The ground-state spin of Fe₅Ni₄ as a fan of 7 triangles

Sites 1, 3, 6, 8 are Ni²⁺ (s = 1); sites 2, 4, 5, 7, 9 are Fe³⁺ (s = 5/2). H = Σ J Sᵢ·Sⱼ over 15 bonds (model values, cm⁻¹):
J = 40 on 2–9, 4–9, 5–9, 7–9
J = 30 on 4–5
J = 20 on 1–2, 2–3, 3–4, 5–6, 6–7, 7–8
J = 10 on 1–9, 3–9, 6–9, 8–9
Without diagonalizing, which total spin from 1/2 to 33/2 has the least energy E(S)? M is the total Sᶻ.

Bounds are rounded outwards (lower ones down, upper ones up) unless marked “about”. Differences and the percentage come from the printed bounds.

Lieb–Mattis fails on the loop 1–2–9–1, with its 3 antiferromagnetic bonds. A best collinear state turns 2, 4, 5, 7 down and frustrates 1–9, 3–9, 4–5, 6–9, 8–9, for an energy −1587.5 + 2×287.5 = −1012.5 and |M| = 7/2.

S(A) sums the spins on the sites A, and a ⊗ b → c gives the sizes of two spins and of their sum. In a coupled state Sᵢ acts as gᵢS(A) (projection theorem), with g = 1 at first. Joining A to B adds the energy K times the product S(A)·S(B), where K = Σ J gᵢgⱼ over the bonds between them:
  Align S(1,3,6,8,9) to 13/2: g = 2/13 for s = 1 and 5/13 for s = 5/2, inner bonds 4×10×2.5 = 100.
  Align S(2,7) to 5: g = 1/2.
  S₄ with S₅, 5/2 ⊗ 5/2 → 3: product (12 − 8.75 − 8.75)/2 = −2.75, K = 30, energy −82.5; g scales by 1/2 and 1/2.
  S(2,7) with S(4,5), 5 ⊗ 3 → 8: product (72 − 30 − 12)/2 = 15, K = 0, energy 0; g scales by (30 + 15)/72 = 5/8 and 3/8.
  S(1,3,6,8,9) with S(2,4,5,7), 13/2 ⊗ 8 → 3/2: product (3.75 − 48.75 − 72)/2 = −58.5, K = 4×20×(2/13)×(5/16) + 2×20×(2/13)×(3/16) + 2×40×(5/16)×(5/13) + 2×40×(3/16)×(5/13) = 265/13, energy −1192.5.
So min E ≤ 100 − 82.5 − 1192.5 = −1175, with S = 3/2. A matrix-product state certifies E(3/2) ≤ −1222.7. Any sector with a lower bound above that is out.

Split H − 95M into solvable pieces, whose minima add up to a lower bound. M′ is a piece's own M:
  10 S₁·S₂ − 35M′ is least at 1 ⊗ 5/2 → 5/2: 10×(−1) − 35×(5/2) = −97.5; likewise S₇·S₈
  10 S₂·S₃ − 35M′ is least at 5/2 ⊗ 1 → 5/2: 10×(−1) − 35×(5/2) = −97.5; likewise S₆·S₇
  20 S₃·S₄ − 50M′ is least at 1 ⊗ 5/2 → 3/2: 20×(−3.5) − 50×(3/2) = −145; likewise S₅·S₆
  10 S₉·S(2,7) is least at 5/2 ⊗ 5 → 5/2: 10×(−15) = −150
  10 S₉·S(2,4,5,7) is least at 5/2 ⊗ 10 → 15/2: 10×(−27.5) = −275
  5 S(1,2,9)² − 15M′ is least at spin 1: 5×2 − 15×1 = −5; likewise S(7,8,9)²
  5 S(2,3,9)² − 10M′ is least at spin 0: 5×0 − 10×0 = 0; likewise S(6,7,9)²
  15 S(4,5,9)² − 45M′ is least at spin 1/2: 15×0.75 − 45×(1/2) = −11.25
Bonds in several pieces get their full J: 2×10 = 20 on 1–2, 2–3; 4×10 = 40 on 2–9; 30 + 10 = 40 on 4–9 (and bonds equivalent by symmetry). The pieces' fields total 35 + 15 = 50 on 1, 8; 2×35 + 15 + 10 = 95 on 2, 7; 50 + 35 + 10 = 95 on 3, 6; 50 + 45 = 95 on 4, 5; 45 + 2×15 + 2×10 = 95 on 9. The field missing on single spins costs at most 2×45×1 = 90. Subtract the squares' s(s+1) terms, 783.75. The sum is −2×97.5 − 2×97.5 − 2×145 − 150 − 275 − 2×5 − 11.25 − 90 − 783.75 = −2000, so at M = S, E(S) ≥ −2000 + 95S. That reaches −1222.7 at S ≈ 8.18, and excludes S ≥ 17/2.

A moment bound minimizes ⟨H⟩ requiring only ⟨O†O⟩ ≥ 0 for spin polynomials O of a given degree (at degree 3, scalars and vectors on connected sites), and that S² acts as S(S+1) in the moments used. Optimality adds two facts about a sector's lowest state: ⟨[H, Sᵢ·Sⱼ×Sₖ]⟩ = 0, and ⟨[O, [H, O]]⟩ ≥ 0 for O = Σ c Sᵢ·Sⱼ. Certified bounds on E(S) (costs are for S = 3/2), with a dash where one wasn't run:
S | multiplets | degree 1 (20 moments, <0.1 s) ≥ | degree 2 (366, 0.2 s) ≥ | + optimality (366, 0.6 s) ≥ | + degree 3 (1962, 8 s) ≥ | trial ≤
1/2 | 3007 | −1497.4 | −1197.6 | −1196.1 | −1195.6 | −1192.6
3/2 | 5588 | −1518.7 | −1228.4 | −1227.0 | −1223.0 | −1222.7
5/2 | 7407 | −1511.3 | −1229.9 | −1228.7 | −1222.3 | −1221.9
7/2 | 8288 | −1495.7 | −1213.7 | – | – | −1201.5
9/2 | 8245 | −1474.9 | −1190.5 | – | – | –
11/2 | 7452 | −1448.2 | −1160.5 | – | – | –
13/2 | 6178 | −1414.9 | −1123.3 | – | – | –
15/2 | 4712 | −1374.2 | −1077.5 | – | – | –
At S = 1/2 the degree 3 minimization didn't converge, so that bound holds but may be needlessly low.
The spins not listed are already excluded.

Degree 1 removes none; degree 2 removes S = 1/2 and 7/2 to 15/2; optimality removes none; degree 3 removes S = 5/2. E(3/2) is enclosed to 0.3 cm⁻¹ (0.025% of 1222.7). So the ground state has S = 3/2, and not the collinear 7/2. The lowest level of another spin lies between −1222.3 + 1222.7 = 0.4 and −1221.9 + 1223 = 1.1 cm⁻¹ higher. In H − hM, no higher spin crosses before h = 0.4 cm⁻¹, about 0.43 T at g = 2 (0.9337 cm⁻¹ per tesla).

Uncertified mean ⟨Sᶻᵢ⟩ at M = S = 3/2 in the last relaxation (trial state in brackets): −0.57 (−0.57) on {1,8}, 1.63 (1.63) on {2,7}, −0.48 (−0.48) on {3,6}, 0.92 (0.92) on {4,5}, −1.50 (−1.50) on {9}.